CH₃ torsion in S-methyl thioformate: the A–E splitting

The CH₃ group of S-methyl thioformate (SMILES CSC=O), with the dihedral O–C–S–C near 0°, turns about its C–S bond. In cm⁻¹, on 2π-periodic functions,

H = −5.37 d²/dφ² + V, V = 105(1 − cos 3φ)/2 + 23(1 − cos 6φ)/2.

V was fitted to MP2/def2-TZVPP energies along a relaxed scan, and F = 5.37 comes from the reduced moment of inertia; the rounded numbers define H.

H mixes the waves exp(imφ) only within a class of m modulo 3. Let E_A and E_E be the lowest levels for m ≡ 0 and m ≡ 1, and bound δ = E_E − E_A. All claims are about this model, not about experiment.

Bounds, including derived ones, are rounded outwards (lower ones down, upper ones up). Widths, ratios and the difference of two Ritz values come from the printed numbers.

With c = cos 3φ, V = 75.5 − 52.5c − 23c² ≥ 0. The positive function exp(bc) has local energy Hψ/ψ = V + 48.33(bc − b²(1 − c²)). At b = 0.81 that is 43.79069 − 13.3527c + 8.709313c², least at c = 0.767, so by Barta's inequality both levels are at least 38.67.

In plane waves the diagonal is 5.37m² + 64, and m is coupled to m ± 3 by −26.25 and to m ± 6 by −5.75. For E_E keep the 3 waves m = −2, 1, 4, whose diagonal entries are 85.48, 69.37, 149.92. The lowest eigenvector of this block is about (0.545, 0.807, 0.230), and gives E_E ≤ 44.17.

Since V ≥ 0 and E_E ≤ 44.2, on the omitted waves H − E_E is at least the diagonal matrix 5.37m² − 44.2, which is 90.05 at m = −5, 218.93 at m = 7, 299.48 at m = −8 and 492.8 at m = 10, and larger beyond. Eliminating them (a Schur complement) therefore takes at most Σₘ H_am H_mb/(5.37m² − 44.2) from the block, as a matrix in a and b. The corners lose 26.25²/90.05 + 5.75²/299.48 = 7.7624 at m = −2 and 26.25²/218.93 + 5.75²/492.8 = 3.2145 at m = 4; the off-diagonal entries beside them lose 1.68 and 0.689, and the diagonal loses 0.518 at m = 1. With 39.39 subtracted from its diagonal, the lowered block has the positive pivots 38.33, 9.114, 0.14. So E_E ≥ 39.39.

Keeping more waves of least |m| in each class gives:

waves | E_A | E_E | δ | width/final δ | time
1 | ≤ 64.0 | ≤ 69.4 | no bound | – | 2 ms
3 | [39.69, 42.50] | [39.39, 44.17] | [−3.2, 4.5] | 10 | 9 ms
5 | [40.502, 40.579] | [41.25, 41.42] | [0.67, 0.92] | 0.32 | 20 ms
7 | [40.5123, 40.5134] | [41.2829, 41.2855] | [0.7695, 0.7732] | 0.0048 | 30 ms
9 | [40.5123926, 40.5124009] | [41.283158, 41.283183] | [0.770757, 0.770791] | 4.4×10⁻⁵ | 50 ms

With 1 wave the omitted floor, 48.33 at |m| = 3, is not above the rounded upper bound 64, so E_A has no Schur bound. Barta's bound misses E_A by 1.8, or 2.3 times δ, and the Schur bound overtakes it with 3 waves. The two levels' brackets separate with 5 waves. The difference of two Ritz values is no bound: with 3 waves it is 1.7. For S-methyl thioformate the splitting is 23.106 to 23.108 GHz, 0.144 of the free rotor's value 5.37 cm⁻¹.

Changing one thing at a time:

change | waves | E_A | δ | lower end/0.770757
CD₃ (F = 2.78) | 11 | [31.110, 31.111] | [0.05597, 0.05598] | 0.0726
CT₃ (F = 1.92) | 13 | [26.457, 26.458] | [0.008169, 0.008170] | 0.0106
cos 6φ term dropped | 7 | [31.612, 31.613] | [0.929214, 0.929282] | 1.21
coefficient 105 lowered to 89 | 9 | [37.759, 37.760] | [1.069, 1.070] | 1.39
coefficient 105 raised to 120 | 9 | [42.868, 42.869] | [0.5735, 0.5736] | 0.744

Without the term in cos 6φ H is Mathieu's operator with q = 105/48.33 ≈ 2.17256. The deep-well formula 289.98·√(2/π)·q^(3/4)·exp(−4√q) gives 1.139, which is 1.23 times the certified 0.929214.

Gaps and ratios use the printed bounds unless stated. Intermediate decimals and uncertified values are each rounded from full precision. The final splitting is the row with 9 waves.